Ising trimerized chain, with J₁, J₂, J₃, J₄, J₅ and h

Each cell of an infinite trimerized chain has spins a, b and c, each ±1. A prime marks a spin of the previous cell. The energy is the sum over cells of w = J₁(ab + bc) + J₂ac′ + J₃ac + J₄(ab′ + bc′) + J₅(aa′ + bb′ + cc′) − h(a + b + c). Bound the least energy per cell, E₀, over all sequences, for (J₁, J₂, J₃, J₄, J₅, h) = (4, 6, 4, 4, 3, 16), (−3, −3, 5, 3, 2, 6) and (−2, −1, 2, 1, 2, 2).

A sequence is a walk v → v′ on 8 states, the last cell, and w(x) is the cost of appending x. For any function u, u(v′) − u(v) telescopes, so E₀ ≥ min [w + u(v′) − u(v)] over all steps. Any cycle's mean cost is an upper bound, and the best u reaches the minimum mean cycle.

For (4, 6, 4, 4, 3, 16), no step is cheaper than appending +++ to −−−, so E₀ ≥ 8 − 6 + 4 − 8 − 9 − 48 = −59. Let fₖ(v) = min [w + fₖ₋₁(v′)], with f₀ = 0, be the least cost of k steps from v.

v | w(+++) | w(++−) | w(+−+) | w(+−−) | w(−++) | w(−+−) | w(−−+) | w(−−−) | f₁ | f₂ | f₃ | f₄
+++ | −13 | −3 | −11 | 15 | −23 | 3 | −5 | 37 | −23 | −42 | −71 | −96
++− | −39 | −17 | −21 | 17 | −25 | 13 | 9 | 63 | −39 | −62 | −81 | −110
+−+ | −27 | −17 | −13 | 13 | −21 | 5 | 9 | 51 | −27 | −56 | −79 | −98
+−− | −53 | −31 | −23 | 15 | −23 | 15 | 23 | 77 | −53 | −76 | −95 | −124
−++ | −19 | −9 | −17 | 9 | −17 | 9 | 1 | 43 | −19 | −48 | −73 | −96
−+− | −45 | −23 | −27 | 11 | −19 | 19 | 15 | 69 | −45 | −68 | −87 | −116
−−+ | −33 | −23 | −19 | 7 | −15 | 11 | 15 | 57 | −33 | −62 | −85 | −104
−−− | −59 | −37 | −29 | 9 | −17 | 21 | 29 | 83 | −59 | −82 | −101 | −130

Cutting the walk into free pieces of k steps gives E₀ ≥ min fₖ/k = −59, −41, −101/3, −65/2. Karp's algorithm finds the cycle (+++ −++ +−+ ++−), which gives E₀ ≤ −24, leaving gaps of 33%, 16%, 9.0%, 7.9%. Gaps are relative to the full range of the energy per cell, from the minimum to the maximum mean cycle, 107. Take u = min [fₖ + 24k] over k = 0 to 4. Then no excess Δ = w + u(v′) − u(v) + 24 is negative:

v | u | Δ(+++) | Δ(++−) | Δ(+−+) | Δ(+−−) | Δ(−++) | Δ(−+−) | Δ(−−+) | Δ(−−−)
+++ | 0 | 11 | 6 | 5 | 10 | 0 | 6 | 5 | 26
++− | −15 | 0 | 7 | 10 | 27 | 13 | 31 | 34 | 67
+−+ | −8 | 5 | 0 | 11 | 16 | 10 | 16 | 27 | 48
+−− | −29 | 0 | 7 | 22 | 39 | 29 | 47 | 62 | 95
−++ | −1 | 6 | 1 | 0 | 5 | 7 | 13 | 12 | 33
−+− | −21 | 0 | 7 | 10 | 27 | 25 | 43 | 46 | 79
−−+ | −14 | 5 | 0 | 11 | 16 | 22 | 28 | 39 | 60
−−− | −35 | 0 | 7 | 22 | 39 | 41 | 59 | 74 | 107

Δ vanishes along ++− → +++ → −++ → +−+ → ++−, which repeats (+++ −++ +−+ ++−), so E₀ = −3h/2 = −24. No other cycle ties. A cheapest fault, …(+++ −++ +−+ ++−) +++ −++ ++− (+++ −++ +−+ ++−)…, pays 1 on −++ → ++−. Now vary h ≥ 0 alone. As E₀ is concave, certificates at the crossings and limits (not shown) prove the whole table.

a ground state | E₀ | range
(++− −++ −−+ +−−) | −12 | 0 ≤ h ≤ 1
(+++ −−+ +−−) | (−35 − h)/3 | 1 ≤ h ≤ 7
(+++ −−+ ++− −++ +−−) | (−49 − 3h)/5 | 7 ≤ h ≤ 26/3
(+++ −++ +−−) | (−19 − 3h)/3 | 26/3 ≤ h ≤ 38/3
(+++ −++ +−+ ++−) | −3h/2 | 38/3 ≤ h ≤ 18
(+++ −++ ++−) | (9 − 5h)/3 | 18 ≤ h ≤ 24
(+++) | 35 − 3h | h ≥ 24

For (−3, −3, 5, 3, 2, 6), no step is cheaper than appending +++ to −−−, so E₀ ≥ −6 + 3 + 5 − 6 − 6 − 18 = −28.

v | w(+++) | w(++−) | w(+−+) | w(+−−) | w(−++) | w(−+−) | w(−−+) | w(−−−) | f₁ | f₂ | f₃ | f₄
+++ | −10 | −6 | 4 | −4 | −6 | 18 | −4 | 8 | −10 | −28 | −46 | −60
++− | −14 | −2 | 12 | 12 | −22 | 10 | −8 | 12 | −22 | −36 | −54 | −68
+−+ | −20 | −16 | 2 | −6 | −4 | 20 | 6 | 18 | −20 | −38 | −52 | −70
+−− | −24 | −12 | 10 | 10 | −20 | 12 | 2 | 22 | −24 | −34 | −52 | −70
−++ | −14 | −10 | 0 | −8 | −2 | 22 | 0 | 12 | −14 | −32 | −46 | −64
−+− | −18 | −6 | 8 | 8 | −18 | 14 | −4 | 16 | −18 | −32 | −50 | −64
−−+ | −24 | −20 | −2 | −10 | 0 | 24 | 10 | 22 | −24 | −42 | −56 | −74
−−− | −28 | −16 | 6 | 6 | −16 | 16 | 6 | 26 | −28 | −38 | −56 | −74

So E₀ ≥ min fₖ/k = −28, −21, −56/3, −37/2. Karp's algorithm finds the cycle (++− −++), which gives E₀ ≤ −16, leaving gaps of 29%, 12%, 6.3%, 6.0%. Gaps are relative to the full range, 42. Take u = min [fₖ + 16k] over k = 0 to 4. Then no excess Δ = w + u(v′) − u(v) + 16 is negative:

v | u | Δ(+++) | Δ(++−) | Δ(+−+) | Δ(+−−) | Δ(−++) | Δ(−+−) | Δ(−−+) | Δ(−−−)
+++ | 0 | 6 | 4 | 14 | 4 | 10 | 32 | 2 | 12
++− | −6 | 8 | 14 | 28 | 26 | 0 | 30 | 4 | 22
+−+ | −6 | 2 | 0 | 18 | 8 | 18 | 40 | 18 | 28
+−− | −8 | 0 | 6 | 28 | 26 | 4 | 34 | 16 | 34
−++ | 0 | 2 | 0 | 10 | 0 | 14 | 36 | 6 | 16
−+− | −2 | 0 | 6 | 20 | 18 | 0 | 30 | 4 | 22
−−+ | −10 | 2 | 0 | 18 | 8 | 26 | 48 | 26 | 36
−−− | −12 | 0 | 6 | 28 | 26 | 12 | 42 | 24 | 42

Δ vanishes along −++ → ++− → −++, which repeats (++− −++), so E₀ = J₂ − J₃ − J₅ − h = −16. No other cycle ties. A cheapest fault, …(++− −++) +−− +++ −−+ ++− −++ (++− −++)…, pays 2 on +++ → −−+. Now vary h ≥ 0 alone.

a ground state | E₀ | range
(++− −−+) | −14 | 0 ≤ h ≤ 10/3
(+++ −−+ ++− −++ +−−) | (−60 − 3h)/5 | 10/3 ≤ h ≤ 5
(++− −++) | −10 − h | 5 ≤ h ≤ 9
(+++) | 8 − 3h | h ≥ 9

For (−2, −1, 2, 1, 2, 2), no step is cheaper than appending +++ to −−−, so E₀ ≥ −4 + 1 + 2 − 2 − 6 − 6 = −15.

v | w(+++) | w(++−) | w(+−+) | w(+−−) | w(−++) | w(−+−) | w(−−+) | w(−−−) | f₁ | f₂ | f₃ | f₄
+++ | −1 | −1 | 5 | −3 | −1 | 7 | −3 | −3 | −3 | −18 | −23 | −36
++− | −5 | 3 | 5 | 5 | −9 | 7 | −7 | 1 | −9 | −18 | −27 | −36
+−+ | −7 | −7 | 7 | −1 | −3 | 5 | 3 | 3 | −7 | −16 | −25 | −34
+−− | −11 | −3 | 7 | 7 | −11 | 5 | −1 | 7 | −11 | −18 | −29 | −36
−++ | −5 | −5 | 1 | −7 | 3 | 11 | 1 | 1 | −7 | −18 | −25 | −36
−+− | −9 | −1 | 1 | 1 | −5 | 11 | −3 | 5 | −9 | −14 | −27 | −32
−−+ | −11 | −11 | 3 | −5 | 1 | 9 | 7 | 7 | −11 | −20 | −29 | −38
−−− | −15 | −7 | 3 | 3 | −7 | 9 | 3 | 11 | −15 | −18 | −33 | −38

So E₀ ≥ min fₖ/k = −15, −10, −11, −19/2. Karp's algorithm finds the cycle (+++ −−−), which gives E₀ ≤ −9, leaving gaps of 30%, 5.0%, 10%, 2.5%. Gaps are relative to the full range, 20. Take u = min [fₖ + 9k] over k = 0 to 4. Then no excess Δ = w + u(v′) − u(v) + 9 is negative:

v | u | Δ(+++) | Δ(++−) | Δ(+−+) | Δ(+−−) | Δ(−++) | Δ(−+−) | Δ(−−+) | Δ(−−−)
+++ | 0 | 8 | 8 | 14 | 4 | 8 | 16 | 4 | 0
++− | 0 | 4 | 12 | 14 | 12 | 0 | 16 | 0 | 4
+−+ | 0 | 2 | 2 | 16 | 6 | 6 | 14 | 10 | 6
+−− | −2 | 0 | 8 | 18 | 16 | 0 | 16 | 8 | 12
−++ | 0 | 4 | 4 | 10 | 0 | 12 | 20 | 8 | 4
−+− | 0 | 0 | 8 | 10 | 8 | 4 | 20 | 4 | 8
−−+ | −2 | 0 | 0 | 14 | 4 | 12 | 20 | 16 | 12
−−− | −6 | 0 | 8 | 18 | 16 | 8 | 24 | 16 | 20

Δ vanishes along −−− → +++ → −−−, which repeats (+++ −−−), so E₀ = 2J₁ − J₂ + J₃ − 2J₄ − 3J₅ = −9. The only other such cycles, (++− −−+) and (+−− −++), share no state with it or each other, so there is no residual entropy. Now vary h ≥ 0 alone.

a ground state | E₀ | range
(+++ −−−) | −9 | 0 ≤ h ≤ 10/3
(+++ −−+ ++− −++ +−−) | (−35 − 3h)/5 | 10/3 ≤ h ≤ 5
(+++) | 5 − 3h | h ≥ 5